Deep tunnelling of CD₃ in propionyl fluoride

The CD₃ group of propionyl fluoride (SMILES CCC(=O)F), with the dihedral O–C–C–C near 130°, turns about its C–C bond. In cm⁻¹, on 2π-periodic functions,

H = −2.87 d²/dφ² + V, V = 1074(1 − cos 3φ)/2 + 2(1 − cos 6φ)/2.

V was fitted to MP2/def2-TZVP energies along a relaxed scan, and F = 2.87 comes from the reduced moment of inertia; the rounded numbers define H.

The ground state, of energy E₀, has period 2π/3. The lowest level whose state gains a phase exp(2πi/3) over that angle lies higher by δ. Bound δ without subtracting two energies. All claims are about this model, not about experiment.

Bounds on E₀, δ and the integrals M and R are rounded outwards (lower ones down, upper ones up), but the tabulated q± and ψ± to the nearest. Ratios, percentages and bounds on δ come from the printed numbers.

Put θ = 3φ, let ψ be the ground state, and write M = ∫ψ² dθ and R = ∫ψ⁻² dθ over one period. Write the other state as fψ, with f(θ + 2π) = exp(2πi/3)f(θ). Then δ = min 25.83∫ψ²|f′|²/∫ψ²|f|². Over any period f changes by √3|f|, so by Cauchy–Schwarz 3|f|² ≤ R∫ψ²|f′|², and δ ≥ 77.49/(MR). Since 4·2 < 1074, V rises all the way from θ = 0 to π, and ψ falls. Now try f = 1 + (exp(2πi/3) − 1)t, with t(θ) = R⁻¹∫₀^θ ψ⁻². It has |f|² = 1 − 3t(1 − t), and ψ²t ≤ θ/R up to π, so ∫ψ²|f|² ≥ M − 3π²/R and δ ≤ 77.49/(MR − 3π²).

A rough E₀ is enough. With c = cos θ, exp(3.1c) has local energy 290.7737 − 456.927c + 246.2263c² ≥ 78.7, which is Barta's lower bound. The state cos^12(θ/2) has ⟨c⟩ = 12/13 and energy 25.83·12²/92 + 1074/26 + 2·25/(13·14) ≈ 40.43 + 41.31 + 0.27. So 78.7 ≤ E₀ ≤ 82.1.

Start at the barrier top with ψ = 1, ψ′ = 0, and follow ψ″ = qψ, q = (V − E₀)/25.83, into the well. By Sturm's comparison a larger q makes ψ larger. On 8 steps of 22.5°, use q₊ = (max V − 78.7)/25.83 or q₋ = (min V − 82.1)/25.83, with values of ψ± at each step's end:

θ | V | q₋ | q₊ | ψ₋ | ψ₊
180° to 157.5° | 1074.0 to 1033.4 | 36.83 | 38.53 | 5.47 | 5.77
157.5° to 135° | 1033.4 to 917.7 | 32.35 | 36.96 | 52.2 | 62.9
135° to 112.5° | 917.7 to 744.2 | 25.63 | 32.48 | 405 | 610
112.5° to 90° | 744.2 to 539.0 | 17.69 | 25.76 | 2320 | 4750
90° to 67.5° | 539.0 to 333.2 | 9.721 | 17.82 | 9190 | 27400
67.5° to 45° | 333.2 to 158.3 | 2.949 | 9.853 | 23800 | 109000
45° to 22.5° | 158.3 to 41.2 | −1.585 | 3.081 | 39000 | 285000
22.5° to 0° | 41.2 to 0.0 | −3.178 | −1.453 | held | 473000

The first entries are cosh(6.069π/8) and cosh(6.207π/8). ψ₋ is held constant from the step on which it would turn down, since the true ψ keeps rising. Integrating exactly, M ≤ 2∫ψ₊² ≤ 1.54×10¹¹ and R ≤ 2∫ψ₋⁻² ≤ 0.3298, which already proves δ ≥ 1.52×10⁻⁹ cm⁻¹. The table refines the steps, and its starred rows use 81.906 ≤ E₀ ≤ 81.907, from 13 plane waves and a Schur complement.

steps | M | R | δ | upper/lower | time
8 | [2.25×10⁹, 1.54×10¹¹] | [0.3222, 0.3298] | [1.52×10⁻⁹, 1.07×10⁻⁷] | 70 | 2 ms
20 | [8.63×10⁹, 4.88×10¹⁰] | [0.3224, 0.3245] | [4.89×10⁻⁹, 2.79×10⁻⁸] | 5.7 | 2 ms
100 | [1.68×10¹⁰, 2.57×10¹⁰] | [0.32266, 0.32345] | [9.32×10⁻⁹, 1.43×10⁻⁸] | 1.53 | 8 ms
500 | [1.92×10¹⁰, 2.26×10¹⁰] | [0.32273, 0.32334] | [1.06×10⁻⁸, 1.26×10⁻⁸] | 1.19 | 40 ms
2500 | [1.97×10¹⁰, 2.20×10¹⁰] | [0.32275, 0.32333] | [1.08×10⁻⁸, 1.22×10⁻⁸] | 1.13 | 200 ms
2500* | [1.984×10¹⁰, 2.012×10¹⁰] | [0.3232793, 0.3232885] | [1.191×10⁻⁸, 1.209×10⁻⁸] | 1.015 | 200 ms
20000* | [1.9962×10¹⁰, 1.9996×10¹⁰] | [0.3232832, 0.3232846] | [1.1987×10⁻⁸, 1.2008×10⁻⁸] | 1.0018 | 1.5 s

At 2500 steps the rough E₀ accounts for 88% of ln(upper/lower). In the end E₀ is known to 0.001 cm⁻¹ and δ to 2.1×10⁻¹¹, or 0.18% of itself; subtraction would need both levels to 13 digits (uncertified, it gives 1.1998×10⁻⁸). Half a tunnelling period of the CD₃ group in propionyl fluoride is about 0.0014 s. Mathieu's deep-well formula 154.98·√(2/π)·s^(3/4)·exp(−4√s), with s = 1074/25.83 ≈ 41.5796 and the term 2(1 − cos 6φ)/2 ignored, gives 1.27×10⁻⁸, or 1.06 times the lower bound.

Gaps and ratios use the printed bounds unless stated. Intermediate decimals and uncertified values are each rounded from full precision. The final bounds are the row with 20000 steps, and the worked staircase is the first row.